Bound states of a network with four attractive vertices and two leads

The wires are AD, BC, BE, DG, EK, FI, HK, IJ, IL, KN, LM of length 1; AB, DF, GH of length 2. Half-infinite leads start at H and K. A continuous ψ has the energy ∫ψ′² + Σαψ(vertex)², with α = −1 at N; α = −1/2 at E, H and K; α = 0 at C, D and M; α = 1 at B, F and G; α = 2 at A and I; α = 3 at J and L. Count the levels λ = −κ² below the continuum, and bound them.

Bounds on λ and κ are rounded outwards (lower ones down, upper ones up), and for the supersolution κ coth κℓ is rounded down and κ/sinh κℓ up. Percentages and factors come from the printed bounds, and are rounded up.

For given vertex values, named after the vertices, the least energy is approached with ψ linear on the wires and nearly constant on the leads:

7A²/2 + 7B²/2 + C² + 5D²/2 + 3E²/2 + 5F²/2 + 5G²/2 + H² + 5I² + 4J² + 5K²/2 + 5L² + M² − AB − 2AD − 2BC − 2BE − DF − 2DG − 2EK − 2FI − GH − 2HK − 2IJ − 2IL − 2KN − 2LM
= (C − B)² + 4(J − I/4)² + (M − L)² + 4(L − I/4)² + (9/2)(I − 2F/9)² + (41/18)(F − 9D/41)² + (7/2)(A − B/7 − 2D/7)² + (17/7)(B − D/17 − 7E/17)² + (1461/697)(D − 41E/1461 − 697G/1461)² + (3175/2922)(E − 82G/3175 − 2922K/3175)² + (12841/6350)(G − 3175H/12841 − 164K/12841)² + (22507/25682)(H − 25846K/22507)² + (19071/45014)(K − 45014N/19071)² − (45014/19071)N².

With one negative square, there is exactly one negative level.

Cutting every wire at its midpoint lowers all levels, and forcing ψ = 0 at a vertex's neighbours raises the lowest. Either way, each attractive vertex is left at the centre of a star, whose κ solves one equation.

vertex | cut star | pinned star
E | κ[2 tanh(κ/2)] = 1/2, κ ≤ 0.723 | unbound: Σ1/ℓ = 2 ≥ 1/2
H | κ[1 + tanh(κ/2) + tanh(κ)] = 1/2, κ ≤ 0.336 | unbound: Σ1/ℓ = 3/2 ≥ 1/2
K | κ[1 + 3 tanh(κ/2)] = 1/2, κ ≤ 0.335 | unbound: Σ1/ℓ = 3 ≥ 1/2
N | κ[tanh(κ/2)] = 1, κ ≤ 1.544 | unbound: Σ1/ℓ = 1 ≥ 1

So λ₁ ≥ −2.39. No pinned star binds, though the network does.

For given vertex values, the least energy plus κ²∫ψ² is a quadratic form. Its matrix Q has the diagonal α + κ×(leads) + Σκ coth κℓ and the off-diagonals −κ/sinh κℓ. At κ = 0.87, (κ coth κℓ, κ/sinh κℓ) is (1.240, 0.885) for ℓ = 1; (0.925, 0.316) for ℓ = 2. Rounded down and applied to (1, 4, 3, 1, 14, 1, 2, 10, 1, 1, 27, 1, 1, 100), Q gives

A: 4.165×1 − 0.316×4 − 0.885×1 = 2.016
B: 4.405×4 − 0.316×1 − 0.885×(3 + 14) = 2.259
C: 1.240×3 − 0.885×4 = 0.18
D: 3.405×1 − 0.885×(1 + 2) − 0.316×1 = 0.434
E: 1.980×14 − 0.885×(4 + 27) = 0.285
F: 3.165×1 − 0.316×1 − 0.885×1 = 1.964
G: 3.165×2 − 0.885×1 − 0.316×10 = 2.285
H: 2.535×10 − 0.316×2 − 0.885×27 = 0.823
I: 5.720×1 − 0.885×(1 + 1 + 1) = 3.065
J: 4.240×1 − 0.885×1 = 3.355
K: 4.090×27 − 0.885×(14 + 10 + 100) = 0.69
L: 5.480×1 − 0.885×(1 + 1) = 3.71
M: 1.240×1 − 0.885×1 = 0.355
N: 0.240×100 − 0.885×27 = 0.105

Such a positive vector with no negative row (a supersolution) makes Q positive semidefinite, so λ₁ ≥ −0.7569. In general Q has one negative pivot for each level below −κ². Take the pivots from A to N.

At κ = 0.864 they are 4.16, 4.37, 1.06, 3.20, 1.76, 3.13, 2.91, 2.49, 5.46, 4.09, 3.32, 5.33, 1.09, 0.00072, and at 0.863 the negative one is N's −0.00019, so −0.7465 ≤ λ₁ ≤ −0.7447.

Against that upper bound, κ² of the deepest cut star overstates the binding energy by at most a factor of 3.3, and the supersolution, with κ set just above the numerical ground state's, overstates it by at most 1.7%.

With R the inverse of the zero-energy form's matrix, changing one α by −1/Rᵥᵥ makes that form singular, and a level passes through zero.

vertex | α | Rᵥᵥ | the count becomes
A | 2 | 0.3509 | 2 for α < about −0.850
B | 1 | 0.57156 | 2 for α < about −0.750
C | 0 | 1.572 | 2 for α < about −0.636
D | 0 | 0.6066 | 2 for α < about −1.65
E | −1/2 | 0.9207 | 2 for α < about −1.59
F | 1 | 0.4683 | 2 for α < about −1.14
G | 1 | 0.5643 | 2 for α < about −0.772
H | −1/2 | 1.141 | 2 for α < about −1.38
I | 2 | 0.2453 | 2 for α < about −2.08
J | 3 | 0.2653 | 2 for α < about −0.769
K | −1/2 | 0 | 1 for every α
L | 3 | 0.2653 | 2 for α < about −0.769
M | 0 | 1.2653 | 2 for α < about −0.790
N | −1 | −0.4237 | 0 for α ≥ about 1.36